Quantum Max Cut on a graph with 6 vertices and 11 edges, with weights

On 6 qubits, hᵢⱼ = (1 − SWAPᵢⱼ)/2 projects on a singlet. Bound the top eigenvalue λ of Σ w hᵢⱼ over the 11 edges:
w = 3 on 3–4, 3–6, 4–6
w = 1 on 1–2, 1–5, 2–3, 2–4, 2–6, 3–5, 4–5, 5–6

Bounds are rounded outwards (lower ones down, upper ones up). Percentages come from the printed bounds, and the share of λ that the matching achieves is rounded down.

Any state's score bounds λ from below. A maximum cut, {1,4,6} | {2,3,5}, misses 2–3, 3–5, 4–6, and scores 12/2 as a product state. Singlets on the matching 1–2, 3–6, 4–5 leave 1/4 on the other edges, and score 5 + 12/4 = 8.

From above, a star of d edges has Σh ≤ (d+1)/2, so the positive parts of 2⟨h⟩ − 1 form a fractional matching. Its dual, yᵢ + yⱼ ≥ w with y = 3/2 on {3,4,6} and 1 on {1} (0 elsewhere), gives λ ≤ (17 + 5.5)/2 = 11.25.

Squares of Hermitian operators are nonnegative, and expand by h² = h and {hᵢⱼ, hᵢₖ} = (hᵢⱼ + hᵢₖ − hⱼₖ)/2. Images are under the 12 symmetries generated by (4 6), (3 4) and (2 5).
  (3 − 2(h₁₂ + h₁₅))² = 9 − 6(h₁₂ + h₁₅) − 2h₂₅, weight 28
  (5 − 2(h₂₃ + h₃₅) − 3(h₃₄ + h₃₆))² = 25 − 8(h₂₃ + h₃₅) − 10.5(h₃₄ + h₃₆) − 3(h₂₄ + h₂₆ + h₄₅ + h₅₆) − 2h₂₅ − 4.5h₄₆, weight 12, 3 images
  (3 − 2(h₃₄ + h₃₆ + h₄₆))² = 9 − 6(h₃₄ + h₃₆ + h₄₆), weight 33
The weighted sum is ≥ 0, with constant 28×9 + 3×12×25 + 33×9 = 1449. Dropping non-edges, each coefficient of −h should reach 168w:
  1–2, 1–5: 28×6 = 168
  2–3, 2–4, 2–6, 3–5, 4–5, 5–6: 12×8 + 2×12×3 = 168
  3–4, 3–6, 4–6: 2×12×10.5 + 12×4.5 + 33×6 = 504
So λ ≤ 1449/168 = 8.625.

Diagonalization certifies 8.49999 ≤ λ ≤ 8.50001. Measured from the lower end, the stars are 32% off and these squares 1.5%. At level k of a hierarchy, a semidefinite program finds the best sum of squares of degree-k polynomials in Paulis or swaps:
  Pauli level 1 (5 moments): λ ≤ 9.6251, 13% off
  swap level 1 (13 moments): λ ≤ 8.50001, <0.001% off
  Pauli level 2 (13 moments): λ ≤ 8.50001, <0.001% off
  swap level 2 (16 moments): λ ≤ 8.50001, <0.001% off

Total spin 3 scores 0. For each lower total spin S, the top eigenvalue, and its bound from swap level 1 with ⟨hS²⟩ = S(S+1)⟨h⟩ imposed:
  S = 2, irrep [5,1], dimension 6 − 1 = 5: 5.5; bound 5.501
  S = 1, irrep [4,2], dimension 15 − 6 = 9: 7.5; bound 7.501
  S = 0, irrep [3,3], dimension 20 − 15 = 5: 8.5; bound 8.501
Only S = 0 has a bound reaching λ.

By the printed squares alone, the matching achieves 8/8.625 ≥ 92.7% of λ.